Replacing the long-range repulsion in an acyclic C₁₁H₁₃ radical by a short-range lower bound

The molecule is C₁₁H₁₃, with the SMILES [CH2]C(=C)C(C=C)=C(C=C)C=C. Its 11 carbons, numbered in that order, have one π orbital each, and the 10 bonds are 1–2–3, 4–5–6, 7–8–9, 10–11, 2–4, 4–7 and 7–10. The Hamiltonian is H = −t Σ hᵢⱼ + U Σ nᵢ↑nᵢ↓ + Σ Vᵢⱼ(nᵢ − 1)(nⱼ − 1), where hᵢⱼ = Σσ (c†ᵢσ cⱼσ + h.c.) hops along a bond. Here t = 2.4 eV and U = 11.26 eV. The geometry is idealized as flat, with bonds of 1.4 Å and 120° angles; 1–2–4–5, 7–4–5–6, 2–4–7–8, 4–7–8–9 and 4–7–10–11 are trans. The last sum has each pair of atoms once. At r Å apart, Vᵢⱼ is Ohno's form U/√(1 + (Ur/14.4)²) rounded to 0.01 eV, which at the shortest distances gives 7.59 eV at 1.40 Å, 5.25 eV at 2.425 Å and 4.68 eV at 2.80 Å.

E₀ is the lowest energy of this finite Pariser–Parr–Pople model with 11 π electrons. How much of the repulsion can a short-range model keep, while staying below it as an operator?

Bounds are rounded outwards (lower ones down, upper ones up), and the uniform repulsion W is rounded down. Errors come from the printed numbers.

Up to one-body terms the repulsion is ½Σᵢⱼ Vᵢⱼnᵢnⱼ, with Vᵢᵢ = U. Some of its rows are:
atom 1: 11.26, 7.59, 5.25, 5.25, 3.67, 3.28, 4.68, 3.28, 2.77, 5.25, 3.67
atom 2: 7.59, 11.26, 7.59, 7.59, 5.25, 4.68, 5.25, 3.67, 2.87, 4.68, 3.28
atom 3: 5.25, 7.59, 11.26, 5.25, 4.68, 5.25, 3.67, 2.87, 2.31, 3.28, 2.51
atom 4: 5.25, 7.59, 5.25, 11.26, 7.59, 5.25, 7.59, 5.25, 3.67, 5.25, 3.67
atom 5: 3.67, 5.25, 4.68, 7.59, 11.26, 7.59, 5.25, 4.68, 3.28, 3.67, 2.87
atom 6: 3.28, 4.68, 5.25, 5.25, 7.59, 11.26, 3.67, 3.28, 2.51, 2.87, 2.31

Put xᵢ = nᵢ − 1, so that Σxᵢ = 0; all eigenvalues below are on such neutral vectors. If V − W is positive semidefinite on them, dropping ½x·(V − W)x can only lower the energy. This is Onsager's argument, and it leaves the repulsion W and a one-body potential. The simpler model's ground state, tried in the full H, also gives an upper bound. A uniform on-site W can be as large as V's least eigenvalue, 1.723 eV, whose charge pattern is (0.10, −0.39, 0.11, 0.58, −0.29, 0.08, −0.52, 0.26, −0.08, 0.23, −0.08). With W = 1.72 eV, the dropped term's mean in H's numerical ground state is spread over V's eigenvectors as follows.

eigenvalue v | ⟨x²⟩ along it | ½(v − 1.72)⟨x²⟩
1.723 | 0.6676 | 0.001
2.284 | 0.5464 | 0.154
2.825 | 0.6032 | 0.333
3.093 | 0.6095 | 0.418
4.369 | 0.4886 | 0.647
5.278 | 0.2452 | 0.436
8.103 | 0.0784 | 0.250
8.120 | 0.2584 | 0.827
11.834 | 0.0686 | 0.347
17.637 | 0.0663 | 0.528

A small semidefinite program then chooses, for each of three ranges, a W that is positive semidefinite on neutral vectors and makes that mean nearly least, and V − W ⪰ 0 is checked exactly after rounding. The table has each entry where some W isn't 0.

atom or pair | V | W on-site | W up to one bond | W up to two bonds
1 | 11.26 | 4.73 | 4.64 | 5.86
2 | 11.26 | 1.05 | 3.75 | 5.70
3 | 11.26 | 4.34 | 4.86 | 5.98
4 | 11.26 | 1.53 | 4.17 | 6.99
5 | 11.26 | 1.72 | 5.38 | 5.46
6 | 11.26 | 3.79 | 5.41 | 5.72
7 | 11.26 | 1.57 | 4.33 | 5.73
8 | 11.26 | 1.86 | 5.17 | 5.42
9 | 11.26 | 3.63 | 5.97 | 5.88
10 | 11.26 | 1.88 | 4.37 | 5.03
11 | 11.26 | 3.95 | 5.59 | 5.48
1–2 | 7.59 | 0 | 1.06 | 2.48
2–3 | 7.59 | 0 | 1.43 | 2.71
2–4 | 7.59 | 0 | 1.18 | 3.16
4–5 | 7.59 | 0 | 1.43 | 2.99
4–7 | 7.59 | 0 | 1.43 | 2.84
5–6 | 7.59 | 0 | 2.48 | 2.49
7–8 | 7.59 | 0 | 1.46 | 2.35
7–10 | 7.59 | 0 | 1.56 | 2.11
8–9 | 7.59 | 0 | 2.68 | 2.51
10–11 | 7.59 | 0 | 2.14 | 2.15
1–3 | 5.25 | 0 | 0 | 1.44
1–4 | 5.25 | 0 | 0 | 1.27
2–5 | 5.25 | 0 | 0 | 0.43
2–7 | 5.25 | 0 | 0 | 0.51
3–4 | 5.25 | 0 | 0 | 1.53
4–6 | 5.25 | 0 | 0 | 1.42
4–8 | 5.25 | 0 | 0 | 0.76
4–10 | 5.25 | 0 | 0 | 0.81
5–7 | 5.25 | 0 | 0 | 0.57
7–9 | 5.25 | 0 | 0 | 0.65
7–11 | 5.25 | 0 | 0 | 0.49
8–10 | 5.25 | 0 | 0 | 0.51

Each interacting model's energy is certified by Barta's inequality in Lieb's cone of spin-reflection-positive states, in about 0.8 s. The best determinant found gives −19.980 eV, which is 1.476 eV above the last row's upper bound. Errors are measured from that bound, as shares of this correlation energy.

W | largest eigenvalue of V − W | dropped term's mean in H's state | Σ⟨nᵢ↑nᵢ↓⟩ in the simpler model | E₀ ≥ | E₀ ≤ | lower bound's error
none (Hartree) | 17.64 | 7.065 | 2.62 | −30.411 | −19.151 | 607%
uniform on-site | 15.92 | 3.941 | 2.28 | −26.194 | −20.384 | 321%
on-site | 14.79 | 2.505 | 2.06 | −24.400 | −20.871 | 199%
up to one bond | 10.12 | 1.464 | 2.00 | −23.089 | −21.248 | 111%
up to two bonds | 8.38 | 0.956 | 1.93 | −22.491 | −21.362 | 70%
all of V | 0.00 | 0.000 | 1.82 | −21.457 | −21.456 | –

Cutting V off in the fluctuations x, while keeping the one-body potential, isn't safe. Taking U alone or U and the bonds' Vᵢⱼ as W leaves least eigenvalues of −9.54 and −11.55 eV in V − W, and gives energies of about −12.305 and −24.927 eV, the first of which is above E₀.